A stack of three layers of electrons and holes

Fermions with the Coulomb interaction fill parallel planes, each with density 1/(πr_s²) and a neutralizing background in that plane, with no tunnelling. In Hartree units, we bound the ground-state energy per particle, ε, for d = 15, 40 and 100.

Layer | Height z | Charge | r_s | Flavours | Principal masses
1 | 0 | −1 | 30 | 1 | 0.5, 4.5
2 | d | −1 | 30 | 2 | 2
3 | 2d | 1 | 30 | 2 | 2, 18

Bounds on ε are rounded outwards (lower ones down, upper ones up). Gaps and the trial's gain come from the printed numbers.

A layer with ν flavours has kinetic energy at least t = 1/(ν m r_s²), and its Fermi sea has the exchange energy −8/(3π√ν r_s), with m the masses' geometric mean and exchange reduced by the ellipse. From above, each layer is independently a sea, a polarized sea or a crystal (a polarized determinant of Gaussians on a triangular lattice). Let x be its share of the particles.

Layer | Share x | t | Exchange | Best state | Kinetic | Potential
1 | 1/3 | 0.000741 | −0.0263 | crystal | 0.00292 | −0.03377
2 | 1/3 | 0.000278 | −0.0200 | crystal | 0.00212 | −0.03502
3 | 1/3 | 0.0000926 | −0.0186 | crystal | 0.00139 | −0.03532
So Σxt = 0.00037 and ε ≤ −0.0325.

From below (Onsager, Lieb–Narnhofer), smear each charge of layer i, and its background, over a ball of radius Rᵢ, and let zᵢⱼ be the layers' distances. By Newton's theorem that can only lower repulsion, and leaves attraction alone if Rᵢ + Rⱼ ≤ zᵢⱼ. The smeared energy is positive, once the self-energies 3x/(5R) are added. A sheet's potential is −2πn|z|, so unsmearing the backgrounds costs xᵢ⟨|zᵢⱼ + h − h′| − zᵢⱼ⟩/r_s,j² for each ordered pair of layers, h and h′ being heights in their balls. Within a layer that's 18xR/(35r_s²). For hollow shells 3/5 and 18/35 become 1/2 and 2/3.

d = 15 | 1 | 2 | 3
R | 22.5 | 7.5 | 7.5
R/r_s | 0.75 | 0.25 | 0.25
self-energy | 0.00889 | 0.02667 | 0.02667
own background | 0.00429 | 0.00143 | 0.00143
Opposite charges about touch for 1–3 (22.5 + 7.5 ≤ 30) and 2–3 (7.5 + 7.5 ≤ 15). The overlap 1–2 (22.5 + 7.5 > 15) costs 0.00044. So ε ≥ 0.00037 − 0.06223 − 0.00715 − 0.00044, which certifies −0.0695.

d = 40 | 1 | 2 | 3
R | 32 | 20 | 20
R/r_s | 1.1 | 0.67 | 0.67
self-energy | 0.00625 | 0.01000 | 0.01000
own background | 0.00610 | 0.00381 | 0.00381
Opposite charges about touch for 2–3 (20 + 20 ≤ 40). The overlap 1–2 (32 + 20 > 40) costs 0.00001. So ε ≥ 0.00037 − 0.02625 − 0.01372 − 0.00001, which certifies −0.0397.

d = 100 | 1 | 2 | 3
R | 32 | 32 | 32
R/r_s | 1.1 | 1.1 | 1.1
self-energy | 0.00625 | 0.00625 | 0.00625
own background | 0.00610 | 0.00610 | 0.00610
No two layers' balls overlap. So ε ≥ 0.00037 − 0.01875 − 0.01830, which certifies −0.0367.

ε ≥ | d = 15 | d = 40 | d = 100
equal shells | −0.0719 (R = 7.5) | −0.0395 (R = 20) | −0.0382 (R = 26)
unequal shells | −0.0619 | −0.0391 | −0.0382
unequal balls | −0.0695 | −0.0397 | −0.0367
best gap/0.0329, the trial's gain over Σxt | 89% | 20% | 13%